Contact forces on a line: energy bounds for AAABC with masses 6 : 3 : 1

Particles on a continuous line, at zero total momentum, have H = Σpᵢ²/2mᵢ − Σgᵢⱼ δ(xᵢ − xⱼ), with ħ = 1, masses m_A = 6, m_B = 3 and m_C = 1, and couplings g_AA = 0, g_AB = 1, g_AC = 2 and g_BC = 0. Like particles are bosons. Bound the bottom E of the spectrum of AAABC, and test its stability.

Bounds given as decimals are rounded outwards (lower ones down, upper ones up), and decimal values of ε down. Percentages come from the printed numbers.

Pairs. If the kinetic energy is shared out as Σaᵢⱼpᵢⱼ², with pᵢⱼ conjugate to xᵢ − xⱼ, each attractive pair contributes at least −g²/4a. With μ the reduced mass, the naive a = 1/(8μ) drops the pairs' overall motion, and Hall and Post's a = (mᵢ + mⱼ)/(2μΣm) does not. Their optimized version also mixes spectators' momenta into each pᵢⱼ (particles are numbered alphabetically). Percentages are gaps to the best upper bound, relative to its size.
The attractive pairs AB and AC get a = (1/16, 7/48) and E ≥ 3 × (−4) + 3 × (−48/7) = −228/7 (167%), or a = (9/88, 49/264) and E ≥ 3 × (−22/9) + 3 × (−264/49) ≥ −23.50 (93%). With p₁₄ = (p₁ − p₄)/2 + (1/122)(p₂ + p₃) + (17/122)p₅ and p₁₅ = (p₁ − p₅)/2 + (17/154)(p₂ + p₃) + (3/14)p₄, the shares can be a = (0.1429, 0.3206), rounded down, and E ≥ −14.61 (20%).

Orderings. Cut space into the orderings of the particles, and split each contact's g into shares y and y′ for the two orderings that meet there. In one ordering, give the particles numbers u that step up by y from left to right. Completing the squares |∂ᵢΨ + 2mᵢuᵢΨ|², with Σmu shifted to 0, absorbs those shares and leaves the energy ε = −2[Σmu² − (Σmu)²/Σm], so E ≥ min ε. One choice is y = g/2. Another is Barta's, 2mᵢuᵢ = −∂ᵢ ln ψ for ψ = exp(−Σκᵢⱼ|xᵢ − xⱼ|) with κ = μg, and then ε is ψ's local energy. Mirror images are counted together.
Here κ = 0 (AA), 2 (AB), 12/7 (AC) and 0 (BC).
ordering | ε for y = g/2 | 2mu from ψ | its ε
AAABC | −18/11 | −26/7, −26/7, −26/7, 6, 36/7 | −1111/49
AAACB | −72/11 | −26/7, −26/7, −26/7, 36/7, 6 | −1111/49
AABAC | −585/44 | −26/7, −26/7, 2, 2/7, 36/7 | −16.20
AABCA | −18 | −26/7, −26/7, 2, 12/7, 26/7 | −5.59
AACAB | −2169/44 | −26/7, −26/7, 12/7, −2/7, 6 | −479/49
AACBA | −216/11 | −26/7, −26/7, 12/7, 2, 26/7 | −5.59
ABAAC | −513/44 | −26/7, −2, 2/7, 2/7, 36/7 | −15.06
ABACA | −243/4 | −26/7, −2, 2/7, 12/7, 26/7 | −4.45
ACAAB | −1737/44 | −26/7, −12/7, −2/7, −2/7, 6 | −423/49
BAAAC | −153/44 | −6, 2/7, 2/7, 2/7, 36/7 | −943/49
Halving is limited by ABACA, where u = (0, 1/2, 1, 2, 3) and E ≥ −2[259/4 − (55/2)²/22] = −243/4 (399%). Barta's choice is limited by AAABC, and gives E ≥ −1111/49 (86%).

Best shares. Maximizing min ε, with y + y′ ≥ g at each contact, is a convex problem, whose solution is rounded here. The last column compares its multipliers with the orderings' probabilities in the best one-term trial state, each rounded so that they add up to 1.
ordering | y | ε | probability
AAABC | 0, 0, 0.97, 1.24 | −13.04 | 0.108 / 0.081
AAACB | 0, 0, 2.2, −1.24 | −12.87 | 0.097 / 0.065
AABAC | 0, 0.57, 0.03, 1.86 | −12.89 | 0.125 / 0.112
AABCA | 0, 0.65, 0.43, 0.14 | −13.00 | 0.059 / 0.088
AACAB | 0, 1, −0.2, 0.66 | −13.05 | 0.081 / 0.086
AACBA | 0, 1.25, −0.43, 0.34 | −12.96 | 0.059 / 0.084
ABAAC | 0.2, 0.43, 0, 1.99 | −12.93 | 0.139 / 0.134
ABACA | 0.24, 0.35, 0.75, 0.01 | −12.93 | 0.068 / 0.106
ACAAB | −0.14, 1, 0, 0.76 | −12.98 | 0.091 / 0.107
BAAAC | 0.8, 0, 0, 2.14 | −13.00 | 0.173 / 0.137
So E ≥ −13.05, and with six decimals in y, E ≥ −12.96 (6.4%, 0.1 s).

Upper bounds. The state exp(−Σ c × gap between neighbours) is continuous if each rate c depends only on the two groups that the gap separates, and an ordering then has weight Π1/c, as does its mirror image.
Barta's ψ has c = 26/7 (A|AABC), 6 (B|AAAC), 36/7 (C|AAAB), 52/7 (AA|ABC), 40/7 (AB|AAC), 38/7 (AC|AAB) and 78/7 (BC|AAA), and the weighted mean of its unrounded ε gives E ≤ −10.77. Rates (5.6, 5.5, 4.4, 8.9, 7.4, 7.1, 9.8) give −12.02, and a sum of six such terms gives −12.18 (11 s).

Result. The same method bounds the fragments, whose energies are the break-up thresholds. For the whole cluster, −12.96 ≤ E ≤ −12.18. The thresholds obey E(AAAC) ≥ −8.02, E(AABC) ≥ −7.29, E(AAC) + E(AB) ≥ −5.53 and E(AAB) + E(AC) ≥ −4.01, and the rest are no lower than the last, so AAABC is stable by at least 4.1.